Temple and Schur bounds for Mn₂Fe₂ as a triangle with a dangling site

Sites 1, 2 are Mn²⁺ (s = 5/2); sites 3, 4 are Fe³⁺ (s = 5/2). H = Σ J Sᵢ·Sⱼ over 4 bonds (model values, cm⁻¹):
J = 30 on 3–4
J = 24 on 1–3
J = 18 on 2–3
J = 2 on 1–2
Bound E(S), the lowest energy of total spin S, and find the ground state's spin.

Bounds are rounded outwards (lower ones down, upper ones up), and the squared elements w and the terms of Schur's sum are rounded up. Errors and differences come from the printed numbers.

With S(…) summing spins, H is H₀ = 2 S₁·S₂ + 24 S(1,2,4)·S₃ plus V = −6 S₂·S₃ + 6 S₃·S₄. If S(1,2) and S(1,2,4) have spins a and b, H₀ has Kambe's levels ε = a(a+1) − 12 b(b+1) + 12 S(S+1) − 122.5. Piece by piece,
  −6 S₂·S₃ ≥ −6×(5/2)×(5/2) = −37.5
  6 S₃·S₄ ≥ −6×(5/2)×(5/2 + 1) = −52.5
So V ≥ −37.5 − 52.5 = −90.

By Weyl, a sector's nth level is at least its nth ε − 90; ρ is this bound for n = 2. Its first Kambe state has ⟨H⟩ = η ≥ E, where each bond of V adds J × projection factors × the dot product of the groups it joins. V's squared elements w to other states follow from 6j symbols, and only nonzero ones are listed. Temple gives E ≥ η − Σw/(ρ − η) if η < ρ. The Schur complement gives E ≥ L if L < ρ and Σ w/(ε − 90 − L) ≤ η − L.

S = 5, 21 multiplets: (a, b) = (5, 15/2) at ε = −497.5, (4, 13/2) at −327.5, (5, 13/2) at −317.5, (3, 11/2) at −179.5, …
  η = −497.5 − 6×(1/3)×(−85/4) + 6×(1/3)×(−85/4) = −497.5, and ρ = −417.5.
  To (4, 13/2) at −327.5: w = 6²×50/21 < 85.715
  To (5, 13/2) at −317.5: w = (−6 − 2×6)²×50/63 < 257.15
  Temple: E ≥ −497.5 − 342.865/80 ≥ −501.79.
  Schur: L = −501.27 works, as 85.715/83.77 + 257.15/93.77 ≤ 1.0233 + 2.7424 = 3.7657 ≤ 3.77.

S = 4, 24 multiplets: (a, b) = (4, 13/2) at ε = −447.5, (5, 13/2) at −437.5, (3, 11/2) at −299.5, (4, 11/2) at −291.5, …
  η = −447.5 − 6×(4/13)×(−75/4) + 6×(5/13)×(−75/4) = −5930/13, between −456.154 and −456.153, and ρ = −527.5.
  To (5, 13/2) at −437.5: w = 6²×1875/2704 < 24.97
  To (3, 11/2) at −299.5: w = 6²×1400/351 < 143.6
  To (4, 11/2) at −291.5: w = (−6 − 2×6)²×350/507 < 223.7
  To (5, 11/2) at −281.5: w = 6²×25/4563 < 0.1973
  Temple fails, as η ≥ ρ.
  Schur: L = −527.87 works, as 24.97/0.37 + 143.6/138.37 + 223.7/146.37 + 0.1973/156.37 ≤ 67.487 + 1.038 + 1.529 + 0.002 = 70.056 ≤ 71.716.

S = 3, 24 multiplets: (a, b) = (3, 11/2) at ε = −395.5, (4, 11/2) at −387.5, (5, 11/2) at −377.5, (2, 9/2) at −269.5, …
  η = −395.5 − 6×(3/11)×(−65/4) + 6×(5/11)×(−65/4) = −9091/22, between −413.228 and −413.227, and ρ = −477.5.
  To (4, 11/2) at −387.5: w = 6²×8125/4356 < 67.15
  To (2, 9/2) at −269.5: w = 6²×729/154 < 170.5
  To (3, 9/2) at −263.5: w = (−6 − 2×6)²×135/242 < 180.8
  To (4, 9/2) at −255.5: w = 6²×50/2541 < 0.7084
  Temple fails, as η ≥ ρ.
  Schur: L = −478.58 works, as 67.15/1.08 + 170.5/119.08 + 180.8/125.08 + 0.7084/133.08 ≤ 62.176 + 1.432 + 1.446 + 0.006 = 65.06 ≤ 65.352.

Diagonalization certifies −499.45610 ≤ E(5) ≤ −499.45609. Errors from that upper end, relative to η − E ≈ −497.5 + 499.45609 = 1.95609, with Schur and Ritz keeping the lowest Kambe states exactly:
  Weyl: ≥ −587.5 (4501%)
  Temple: ≥ −501.79 (119%)
  1 state: ≥ −501.27 (93%), ≤ −497.5 (100%)
  2 states: ≥ −500.86 (72%), ≤ −498.02 (73%)
  3 states: ≥ −499.470 (0.71%), ≤ −499.419 (1.9%)
  5 states: ≥ −499.4632 (0.36%), ≤ −499.437 (0.98%)
  9 states: ≥ −499.45613 (<0.01%), ≤ −499.45593 (<0.01%)
Second-order perturbation theory, −497.5 − 85.715/170 − 257.15/180 ≈ −499.433, is too high by 1.2% of η − E.

For other spins Weyl gives E(6) ≥ −443.5 from (5, 15/2), E(2) ≥ −431.5 from (2, 9/2), E(1) ≥ −375.5 from (1, 7/2), and no less for the rest. That leaves S = 4 and 5 open. With every sector diagonalized, E(5) ≤ −499.45609 and any other spin has E ≥ −459.835, so 5 is lowest, by at least 39.62109 cm⁻¹.